The cost of spin 4 in Sb²¹⁺

In atomic units and in the continuum, 30 electrons around a fixed charge 51 have H = Σ (pᵢ²/2 − 51/rᵢ) + Σ 1/rᵢⱼ, with 435 pairs. E is the lowest energy, and E′ the lowest with 19 spins up and 11 down (total spin at least 4). Bound Δ = E′ − E.

Final and intermediate bounds are rounded outwards (lower ones down, upper ones up), with their coefficients rounded in the safe direction. Percentages come from the printed numbers.

1. Bare shells. Each spin has n² places at −2601/(2n²). Freely filled, the shells hold 2, 8, 18, 2. At spin 4 they hold 1, 4, 9, 5 up and 1, 4, 6 down. Without repulsion,
E ≥ −(2601/2)·(2 + 8/4 + 18/9 + 2/16) = −127449/16 ≥ −7966,
E′ ≥ −(2601/2)·(2 + 8/4 + 15/9 + 5/16) = −248829/32 ≥ −7776.

2. Screened shells. Let v = δ/(e^(δr) − 1). Lowering the centrifugal 1/r² to v² + δv makes −51v solvable (Eckart), with levels −(51/n − nδ/2)²/2 for all ℓ < n. Once n²δ ≥ 102 a level counts as 0, which is higher. The two fillings give at least
S = −(51 − δ/2)² − 4(51/2 − δ)² − 9(17 − 3δ/2)² = −7803 + 714δ − 49δ²/2, if δ ≥ 51/8, which unbinds n = 4 and leaves 2 of the 30 at zero energy;
S′ = −(51 − δ/2)² − 4(51/2 − δ)² − (15/2)(17 − 3δ/2)² = −14739/2 + 1275δ/2 − 169δ²/8, if δ ≥ 51/8, which unbinds n = 4 and leaves 5 of the 30 at zero energy.
A cloud with potential Q(1/r − v) turns p²/2 − 51/r into Q/51 of the screened operator plus 1 − Q/51 of the bare one, and each is filled separately.

3. Onsager's inequality. The kernel (1 − e^(−μr))/r < 1/r is positive definite, and completing its square about a potential u(r)/r with u(0) = 0 gives Σ 1/rᵢⱼ ≥ Σ u(rᵢ)/rᵢ − ½∫(u′² + u″²/μ²)dr − 15μ. For u = Q(1 − rv) the integral term is Q²(δ + δ³/(5μ²))(15 − π²)/36, and (15 − π²)/36 < 1/7. Here and below, the rows show each energy's best Q from a scan of integers, and one other.
Q = 30, μ = 1.5δ: E ≥ (10/17)S − (7/17)·7966 − (900/7 + 900/(35·1.5²) + 30·1.5/2)δ ≥ −7871 + 257.5δ − 14.42δ², at least −6722 for δ = 8.9.
Q = 33, μ = 1.6δ: E ≥ (11/17)S − (6/17)·7966 − (1089/7 + 1089/(35·1.6²) + 30·1.6/2)δ ≥ −7861 + 270.2δ − 15.86δ², at least −6711 for δ = 8.5.
Q = 30, μ = 1.5δ: E′ ≥ (10/17)S′ − (7/17)·7776 − (900/7 + 900/(35·1.5²) + 30·1.5/2)δ ≥ −7537 + 212.5δ − 12.43δ², at least −6629 for δ = 8.5.
Q = 33, μ = 1.6δ: E′ ≥ (11/17)S′ − (6/17)·7776 − (1089/7 + 1089/(35·1.6²) + 30·1.6/2)δ ≥ −7513 + 220.7δ − 13.67δ², at least −6623 for δ = 8.1.

4. Trial states. For this bound, take the fillings 1s² 2p⁶ 2s² 3d¹⁰ 3s² 3p⁶ 4f² and 1s² 2p⁶ 2s² 3d¹⁰ 3s² 3p³ 4f⁵, which needn't be the atom's own. Average over determinants and drop exchange. By Newton's theorem each pair repels by at most ⟨1/r⟩ of its later member, so each subshell sees a point charge Z* and can be hydrogenic. Within a nodeless one there is a further factor 1 − C(4n, 2n)/16ⁿ, at most 5/8 for 1s, 0.73 for 2p, 0.78 for 3d and 0.81 for 4f. Some combination of hydrogenic 2p and 3p is orthogonal to the 2p already chosen, and serves as 3p with energy at most −Z*²/18; likewise for 2s and 3s.
1s²: Z* = 51 − 5/16 = 50.6875, energy −2·50.6875²/2 ≤ −2569
2p⁶: Z* = 51 − 2 − 2.5·0.73 = 47.175, energy −6·47.175²/8 ≤ −1669
2s²: Z* = 51 − 8 − 0.5 = 42.5, energy −2·42.5²/8 ≤ −451
3d¹⁰: Z* = 51 − 10 − 4.5·0.78 = 37.49, energy −10·37.49²/18 ≤ −780
3s²: Z* = 51 − 20 − 0.5 = 30.5, energy −2·30.5²/18 ≤ −103
3p⁶: Z* = 51 − 22 − 2.5 = 26.5, energy −6·26.5²/18 ≤ −234
4f²: Z* = 51 − 28 − 0.5·0.81 = 22.595, energy −2·22.595²/32 ≤ −31
The sum gives E ≤ −5837.
1s²: Z* = 51 − 5/16 = 50.6875, energy −2·50.6875²/2 ≤ −2569
2p⁶: Z* = 51 − 2 − 2.5·0.73 = 47.175, energy −6·47.175²/8 ≤ −1669
2s²: Z* = 51 − 8 − 0.5 = 42.5, energy −2·42.5²/8 ≤ −451
3d¹⁰: Z* = 51 − 10 − 4.5·0.78 = 37.49, energy −10·37.49²/18 ≤ −780
3s²: Z* = 51 − 20 − 0.5 = 30.5, energy −2·30.5²/18 ≤ −103
3p³ (3↑, 0↓): Z* = 51 − 22 − 1 = 28, energy −3·28²/18 ≤ −130
4f⁵ (5↑, 0↓): Z* = 51 − 25 − 2·0.81 = 24.38, energy −5·24.38²/32 ≤ −92
The sum gives E′ ≤ −5794.

Result: Δ ≥ 5837 − 6623 = −786 and Δ ≤ 6711 − 5794 = 917. The first says less than the trivial Δ ≥ 0, so these bounds don't exclude spin 4 from the ground state. The interval from 0 to 917 is 483% as wide as the bare value of Δ, which step 1 puts at 7966 − 7776 = 190. A numerical mean field gives −6125 and −6061, so Δ ≈ 64 (uncertified).

Second case. The cost of spin 4 in Ho³⁷⁺. 30 electrons around a fixed charge 67 have H = Σ (pᵢ²/2 − 67/rᵢ) + Σ 1/rᵢⱼ, with 435 pairs.

1. Bare shells. Each spin has n² places at −4489/(2n²). Freely filled, the shells hold 2, 8, 18, 2. At spin 4 they hold 1, 4, 9, 5 up and 1, 4, 6 down. Without repulsion,
E ≥ −(4489/2)·(2 + 8/4 + 18/9 + 2/16) = −219961/16 ≥ −13748,
E′ ≥ −(4489/2)·(2 + 8/4 + 15/9 + 5/16) ≥ −13421.

2. Screened shells. The two fillings give at least
S = −(67 − δ/2)² − 4(67/2 − δ)² − 9(67/3 − 3δ/2)² = −13467 + 938δ − 49δ²/2, if δ ≥ 67/8, which unbinds n = 4 and leaves 2 of the 30 at zero energy;
S′ = −(67 − δ/2)² − 4(67/2 − δ)² − (15/2)(67/3 − 3δ/2)² = −76313/6 + 1675δ/2 − 169δ²/8, if δ ≥ 67/8, which unbinds n = 4 and leaves 5 of the 30 at zero energy.

3. Onsager's inequality. The kernel (1 − e^(−μr))/r < 1/r is positive definite, and completing its square about a potential u(r)/r with u(0) = 0 gives Σ 1/rᵢⱼ ≥ Σ u(rᵢ)/rᵢ − ½∫(u′² + u″²/μ²)dr − 15μ.
Q = 30, μ = 1.5δ: E ≥ (30/67)S − (37/67)·13748 − (900/7 + 900/(35·1.5²) + 30·1.5/2)δ ≥ −13623 + 257.5δ − 10.98δ², at least −12115 for δ = 12.
Q = 33, μ = 1.6δ: E ≥ (33/67)S − (34/67)·13748 − (1089/7 + 1089/(35·1.6²) + 30·1.6/2)δ ≥ −13610 + 270.2δ − 12.07δ², at least −12099 for δ = 11.
Q = 30, μ = 1.5δ: E′ ≥ (30/67)S′ − (37/67)·13421 − (900/7 + 900/(35·1.5²) + 30·1.5/2)δ ≥ −13107 + 212.5δ − 9.459δ², at least −11915 for δ = 11.
Q = 32, μ = 1.6δ: E′ ≥ (32/67)S′ − (35/67)·13421 − (1024/7 + 1024/(35·1.6²) + 30·1.6/2)δ ≥ −13086 + 218.2δ − 10.09δ², at least −11907 for δ = 11.

4. Trial states.
1s²: Z* = 67 − 5/16 = 66.6875, energy −2·66.6875²/2 ≤ −4447
2p⁶: Z* = 67 − 2 − 2.5·0.73 = 63.175, energy −6·63.175²/8 ≤ −2993
2s²: Z* = 67 − 8 − 0.5 = 58.5, energy −2·58.5²/8 ≤ −855
3d¹⁰: Z* = 67 − 10 − 4.5·0.78 = 53.49, energy −10·53.49²/18 ≤ −1589
3s²: Z* = 67 − 20 − 0.5 = 46.5, energy −2·46.5²/18 ≤ −240
3p⁶: Z* = 67 − 22 − 2.5 = 42.5, energy −6·42.5²/18 ≤ −602
4f²: Z* = 67 − 28 − 0.5·0.81 = 38.595, energy −2·38.595²/32 ≤ −93
The sum gives E ≤ −10819.
1s²: Z* = 67 − 5/16 = 66.6875, energy −2·66.6875²/2 ≤ −4447
2p⁶: Z* = 67 − 2 − 2.5·0.73 = 63.175, energy −6·63.175²/8 ≤ −2993
2s²: Z* = 67 − 8 − 0.5 = 58.5, energy −2·58.5²/8 ≤ −855
3d¹⁰: Z* = 67 − 10 − 4.5·0.78 = 53.49, energy −10·53.49²/18 ≤ −1589
3s²: Z* = 67 − 20 − 0.5 = 46.5, energy −2·46.5²/18 ≤ −240
3p³ (3↑, 0↓): Z* = 67 − 22 − 1 = 44, energy −3·44²/18 ≤ −322
4f⁵ (5↑, 0↓): Z* = 67 − 25 − 2·0.81 = 40.38, energy −5·40.38²/32 ≤ −254
The sum gives E′ ≤ −10700.

Result: Δ ≥ 10819 − 11907 = −1088 and Δ ≤ 12099 − 10700 = 1399. The first says less than the trivial Δ ≥ 0, so these bounds don't exclude spin 4 from the ground state. The interval from 0 to 1399 is 428% as wide as the bare value of Δ, which step 1 puts at 13748 − 13421 = 327. A numerical mean field gives −11254 and −11099, so Δ ≈ 155 (uncertified).